Nine quantum particles joined as a tree with four leaves: bounds from springs

Nine distinguishable particles of mass 1 move in the three-dimensional continuum at zero total momentum. They are bonded along 12, 13, 16, 27, 34, 35, 78, 89, and H = Σpᵢ²/2mᵢ + Σ_bonds v(r), with ħ = 1. Bound the ground-state energy E for v = −1/r and v = r.

Bounds are rounded outwards (lower ones down, upper ones up), and the constants in their formulas in the safe direction. Percentages come from the printed numbers.

If the kinetic energy is at least Σap², with each p conjugate to its bond, then E is at least the sum of the lowest levels e(a) of ap² + v. The naive split divides each particle's 1/2m equally among its bonds. Any springs kr²/2 on the bonds give a split that wastes nothing: if their ground state has ⟨r²⟩ = (3/2)D on a bond, then a = kD²/2 and p = Σₗ⟨rₗ·r⟩pₗ/⟨r²⟩ (optimized Hall–Post). In the tables D, a and e are rounded down in turn, and sums count each bond of a row. For k = 1 the normal modes' z = ω² solve (z − 1)²(z − 3)(z⁵ − 11z⁴ + 41z³ − 59z² + 27z − 3) = 0, and are 0.163, 0.532, 1, 1, 2.09, 3, 3.57, 4.64, so Σω = ΣD ≈ 10.4.
bonds | naive a | D | a
12 | 1/6 + 1/4 = 5/12 | 1.240055 | 0.768868
13 | 1/6 + 1/6 = 1/3 | 1.209524 | 0.731474
16 | 1/6 + 1/2 = 2/3 | 1.323707 | 0.876100
27 | 1/4 + 1/4 = 1/2 | 1.278143 | 0.816824
34, 35 | 1/6 + 1/2 = 2/3 | 1.326516 | 0.879822
78 | 1/4 + 1/4 = 1/2 | 1.292738 | 0.835585
89 | 1/4 + 1/2 = 3/4 | 1.358017 | 0.922105

For v = −1/r, scaling gives e(a) = −0.25/a. The best springs obey k ∝ 1/D^(3/2), solved by iteration (0.08 s) and rounded.
bond | naive e | e at k = 1 | tuned k | D | a | e
12 | −0.6000 | −0.3252 | 0.94 | 1.2902 | 0.7823 | −0.3196
13 | −0.7500 | −0.3418 | 1 | 1.2360 | 0.7638 | −0.3274
16 | −0.3750 | −0.2854 | 0.71 | 1.5547 | 0.8580 | −0.2914
27 | −0.5000 | −0.3061 | 0.82 | 1.4090 | 0.8139 | −0.3072
34 (×2) | −0.3750 | −0.2842 | 0.69 | 1.5851 | 0.8668 | −0.2885
78 | −0.5000 | −0.2992 | 0.76 | 1.4868 | 0.8400 | −0.2977
89 | −0.3334 | −0.2712 | 0.59 | 1.7561 | 0.9097 | −0.2749
Summing over bonds gives E ≥ −3.8084 (naive), −2.3973 (k = 1) and −2.3952 (tuned k). Parabolas α + 0.0245 kr²/2 that touch v lie above it, so envelope theory gives Σα + (3/2)Σω ≤ −3.1917 + 13.5927 × √0.0245, and E ≤ −1.0641. A Gaussian with variances sD has ⟨H⟩ ≤ 3.3982/s − 5.2560/√s, so E ≤ −2.0323 at s = 1.67. Write it as exp(−ρ²/4s). Any function of this hyperradius ρ sees at most −0.56637∇² − 24.934/ρ in 24 dimensions, the operator that reproduces those terms, so E ≤ −2.0750. On a tree, a product of two-body ground states has no cross terms, so E ≤ 8 e(1) ≤ −2.0000.
Thus −2.3952 ≤ E ≤ −2.0750. Relative to the best upper bound, the three splits fall short by 84%, 16% and 15%, and the envelope misses by 49%. Tuning the springs closes under 1% of the gap left at k = 1.

For v = r, scaling gives e(a) ≥ 2.3381 a^(1/3). The best springs obey k ∝ 1/√D, solved by iteration (0.09 s) and rounded.
bond | naive e | e at k = 1 | tuned k | D | a | e
12 | 1.746 | 2.14197 | 0.99 | 1.248169 | 0.771173 | 2.14410
13 | 1.621 | 2.10666 | 1 | 1.214147 | 0.737076 | 2.11203
16 | 2.042 | 2.23724 | 0.94 | 1.362758 | 0.872841 | 2.23447
27 | 1.855 | 2.18560 | 0.97 | 1.297384 | 0.816354 | 2.18519
34 (×2) | 2.042 | 2.24041 | 0.94 | 1.366618 | 0.877793 | 2.23868
78 | 1.855 | 2.20221 | 0.96 | 1.319805 | 0.836104 | 2.20267
89 | 2.124 | 2.27574 | 0.93 | 1.407070 | 0.920628 | 2.27452
Summing over bonds gives E ≥ 15.327 (naive), 17.63024 (k = 1) and 17.63034 (tuned k). Parabolas α + 0.671 kr²/2 that touch v lie above it, so envelope theory gives Σα + (3/2)Σω ≤ 6.222 + 15.202 × √0.671, and E ≤ 18.675. A Gaussian with variances sD has ⟨H⟩ ≤ 3.8003/s + 14.679 √s, so E ≤ 17.681 at s = 0.645. Functions of its hyperradius see at most −0.63339∇² + 3.0278 ρ in 24 dimensions, so E ≤ 17.673. On a tree, a product of two-body ground states has no cross terms, so E ≤ 8 e(1) ≤ 18.705, as e(1) ≤ 2.33811.
Thus 17.63034 ≤ E ≤ 17.673. Relative to the best upper bound, the three splits fall short by 13%, 0.24% and 0.24%, and the envelope misses by 5.7%. Tuning the springs closes under 1% of the gap left at k = 1.